Freezing one spin at a time: a lower bound for a 16-site piece of the square lattice in the Hubbard model

The sites, with one orbital each, lie on a square grid:

 1   2   3
 4   5   6   7   8   9
10          11  12  13  14
                    15  16

The 20 nearest-neighbour bonds are 1–2–3, 4–5–6–7–8–9, 11–12–13–14, 15–16, 1–4, 2–5, 3–6, 4–10, 7–11, 8–12, 9–13, 13–15 and 14–16. The Hamiltonian is H = −t Σ hᵢⱼ + U Σ nᵢ↑nᵢ↓, where hᵢⱼ = Σσ (c†ᵢσ cⱼσ + h.c.) hops along a bond. Here t = 1 and U = 8, so energies are in units of t.

We bound E₀, the lowest energy of this finite lattice model with eight electrons, from below using only 16×16 matrices.

Bounds are rounded outwards (lower ones down, upper ones up), unless marked “about”. Gaps and percentages come from the printed numbers.

The one-electron levels are ±2.704, ±2.484, ±1.888, ±1.315, ±0.880, ±0.610, ±0.274 and 0 (twice), so eight free electrons close a shell below a gap of 0.435. Minimizing the one-body part and the interaction separately gives about −16.78. From above, the best determinant found, with Sᶻ = 1, gives −10.807 and a matrix-product state of bond dimension 200 gives E₀ ≤ −13.194, a correlation energy of 2.387.

Every multiplet has a state with four electrons of each spin. Write H = H↑ + H↓, where H↑ has the up spins' one-body terms and half of the interaction. The down electrons don't move in H↑ (a Falicov–Kimball model), so its minimum is found by freezing them on four sites, raising those by 4, and filling the lowest four levels. H↓ has the same minimum. There are 1,820 patterns, in 1,456 symmetry classes, and all were bounded in interval arithmetic in 0.1 s. These are the lowest eight and the highest two. A bond is cut if just one of its ends holds a frozen electron.

frozen on | equivalent patterns | bonds cut | moving electrons there | energy ≥
{3, 9, 10, 11} | 1 | 7 | 0.09 | −7.3798
{9, 10, 14, 16} | 2 | 5 | 0.08 | −7.3413
{9, 10, 11, 14} | 2 | 7 | 0.10 | −7.3263
{3, 10, 11, 14} | 2 | 7 | 0.08 | −7.3200
{2, 3, 10, 11} | 1 | 6 | 0.09 | −7.3188
{10, 14, 15, 16} | 1 | 3 | 0.05 | −7.3157
{2, 3, 9, 10} | 1 | 6 | 0.09 | −7.3125
{3, 9, 10, 14} | 2 | 7 | 0.09 | −7.3109
{2, 4, 6, 13} | 1 | 13 | 0.27 | −5.8216
{2, 4, 13, 16} | 1 | 12 | 0.30 | −5.7790

With {3, 9, 10, 11} frozen, the filled levels are −2.400, −2.273, −1.710 and −0.997, and the next is −0.317. Before rounding, the filled levels add up to the table's first energy, so E₀ ≥ 2×(−7.3798) = −14.7596. That closes 56% of the distance from −16.78 to the upper bound and leaves 66% of the correlation energy.

Nothing yet makes the frozen and the moving electrons share one density, as the two spins do at Sᶻ = 0 in any multiplet. Adding Σ wᵢ(nᵢ↑ − nᵢ↓) to H↑ and subtracting it from H↓ leaves H unchanged, and keeps the halves mirror images. A moving electron now pays wᵢ and a frozen one −wᵢ. The table gives mean densities per spin and site for the pattern above, each rounded on its own, and tuned values of w, with w₁ = 0.

equivalent sites | frozen | moving | trial state | w
1 | 0 | 0.32 | 0.26 | 0
2 | 0 | 0.24 | 0.25 | 0.18
3 | 1 | 0.02 | 0.25 | 0.05
4 | 0 | 0.27 | 0.29 | 0.36
5 | 0 | 0.31 | 0.24 | 0.1
6 | 0 | 0.47 | 0.28 | 0.17
7 | 0 | 0.39 | 0.26 | 0.18
8 | 0 | 0.36 | 0.25 | 0.13
9 | 1 | 0.03 | 0.20 | 0.02
10 | 1 | 0.01 | 0.25 | −0.22
11 | 1 | 0.03 | 0.21 | 0.01
12 | 0 | 0.40 | 0.24 | 0.14
13 | 0 | 0.35 | 0.27 | 0.27
14, 15 | 0 | 0.24 | 0.25 | 0.03
16 | 0 | 0.32 | 0.25 | 0.13

lowest patterns now | bonds cut | filled levels' sum ≥ | Σw over the pattern | energy ≥
{5, 6, 7, 11} | 5 | −6.5703 | 0.46 | −7.0303
{6, 7, 11, 12} | 5 | −6.5301 | 0.5 | −7.0301
{4, 10, 11, 12} | 5 | −6.7395 | 0.29 | −7.0295
{1, 4, 10, 12} | 5 | −6.7456 | 0.28 | −7.0256
{3, 4, 10, 12} | 7 | −6.6914 | 0.33 | −7.0214
{2, 7, 11, 12} | 7 | −6.5107 | 0.51 | −7.0207

So E₀ ≥ 2×(−7.0303) = −14.0606, and the gap shrinks by 45%, to 36% of the correlation energy. For other U and electron numbers N the same steps give:

U | N | a lowest pattern at w = 0 | bonds cut | E₀ ≥ | with tuned w | E₀ ≤ (determinant)
−4 | 8 | {2, 4, 7, 13} | 13 | −25.067 | −24.496 | −22.402
0.5 | 8 | {9, 10, 11, 14} | 7 | −16.469 | −16.316 | −16.249
2 | 8 | {9, 10, 11, 14} | 7 | −15.786 | −15.307 | −14.672
4 | 8 | {3, 9, 10, 11} | 7 | −15.272 | −14.625 | −12.812
16 | 8 | {10, 14, 15, 16} | 3 | −14.422 | −13.752 | −10.155
8 | 2 | {10} | 1 | −5.400 | −5.260 | −5.188
8 | 4 | {10, 16} | 3 | −10.205 | −9.681 | −8.576
8 | 6 | {1, 4, 10} | 2 | −13.401 | −12.592 | −10.321
8 | 10 | {9, 10, 11, 14, 16} | 7 | −15.058 | −14.140 | −10.305
8 | 12 | {1, 3, 10, 14, 15, 16} | 7 | −13.814 | −13.053 | −8.896
8 | 14 | {1, 3, 5, 10, 11, 14, 15} | 14 | −11.538 | −10.738 | −6.913